Delsarte–Yudin bounds for 35 quaternionic lines on ℍP² with the exponential repulsion exp(−2.5r)

N = 35 lines in quaternionic 3-space act as classical particles. Unit vectors x and y have the distance r = √(1 − |⟨x,y⟩|²). The energy E sums exp(−2.5r) over all 595 pairs, and E₀ is its minimum.

Bounds are rounded outwards (lower ones down, upper ones up). Gaps come from the printed bounds.

Write exp(−2.5r) as f(t), with t = |⟨x,y⟩|². The zonal polynomials of ℍP² are P₁ = (3t − 1)/2, P₂ = (28t² − 21t + 3)/10, P₃ = (30t³ − 36t² + 12t − 1)/5, P₄ = (99t⁴ − 165t³ + 90t² − 18t + 1)/7, … By the addition theorem, each structure factor S_k = 1 + (2/35) Σ_pairs P_k(t) is a sum of squares. For h = Σ c_k P_k,
E = 612.5 c₀ − 17.5 h(1) + Σ_pairs (f − h) + 17.5 Σ_(k≥1) c_k S_k,
so E₀ ≥ 612.5 c₀ − 17.5 h(1) if h ≤ f and c₁, c₂, … ≥ 0.

Where should h touch f? The uniform moments are ⟨t^j⟩ = 1/3, 1/7, 1/14, … If S₁ to S_m vanished, a particle's 34 partners would have Σ t^j = 35⟨t^j⟩ − 1 = 32/3, 4, 3/2, … up to j = m. Rule m, the Gauss or Radau quadrature for these sums, puts w partners at each root t of a polynomial. As f's derivatives are nonnegative, its Hermite interpolant there is an h ≤ f. Each has c_k ≥ 0, and proves E₀ ≥ 17.5 Σ w f. The last column is the rule's own 1 + Σ w P_(m+1)(t), which no real configuration can make negative. All entries are calculated from the unrounded t and w.
m | polynomial | t (w) | f(t) | lower bound | S_(m+1)
1 | 51t − 16 | 0.314 (34) | 0.1261 | 75.00 | −1.8
2 | t(8t − 3) | 0 (5.56), 3/8 (28.44) | 0.08208, 0.1386 | 76.9545 | 0
The rule for m = 3 is the same. Rule 2 has S₄ = 2.5, S₅ = 0.20, S₆ = 1.3, S₇ = 0.78, S₈ = 1.3, and nothing negative up to k = 14, so by duality those degrees add nothing.

For an explicit h of degree 2, round the nodes to 0, 0.38, 0.38 (doubled where h is tangent). Calculated unrounded and shown to 7 decimals, f's divided differences are
order 0: 0.082085, 0.1396659, 0.1396659
order 1: 0.1515287, 0.2217199
order 2: 0.1847135
h = 0.082085 + 0.1515287t + 0.1847135t(t − 0.38)
= 0.082085 + 0.0813376t + 0.1847135t²
= 0.1355852 + 0.1465818 P₁ + 0.0659691 P₂.
Here f − h = t(t − 0.38)² f⁽³⁾(ξ)/6 ≥ 0, h(1) = 0.3481361 and E₀ ≥ 76.953.

The best of 1000 numerical descents has, numerically, 4 kinds of site (10 + 10 + 10 + 5), with t from 0.0002 to 0.426. Its verified energy gives 76.9545 ≤ E₀ ≤ 77.0283. Random positions average 82.668, so the correlation energy (the amount that the upper bound saves) is 5.640. Relative to the correlation energy, the gap is 36% at degree 1 and 1.3% at 2.

Of the remaining gap of 0.0738, Σ (f − h) supplies 77.3% (all shares are uncertified, and from unrounded values). Here the trial's pairs are assigned to the relaxed optimum's nearest shell in t:
r | partners, relaxed | partners, trial | share of gap
0.791 | 28.4 | 28.29 | 50.9%
1.000 | 5.56 | 5.71 | 26.4%
The S_k supply 22.7%. Forbidding P_k at degree 2 adds the last column to the relative gap. A 0 means zero within the solvers' tolerance.
k | c_k | relaxed S_k | trial S_k | share of gap | loss
1 | 0.146 | 0 | 1.2×10⁻⁷ | under 0.1% | 498%
2 | 0.0652 | 0 | 0.015 | 22.7% | 35%

No slack term can exceed the gap, so a ground state has every r ≥ 0.42 (by interval bounds on the last f − h; the trial's least is 0.757) and S₁ ≤ 0.0738/(17.5c₁) ≤ 0.029.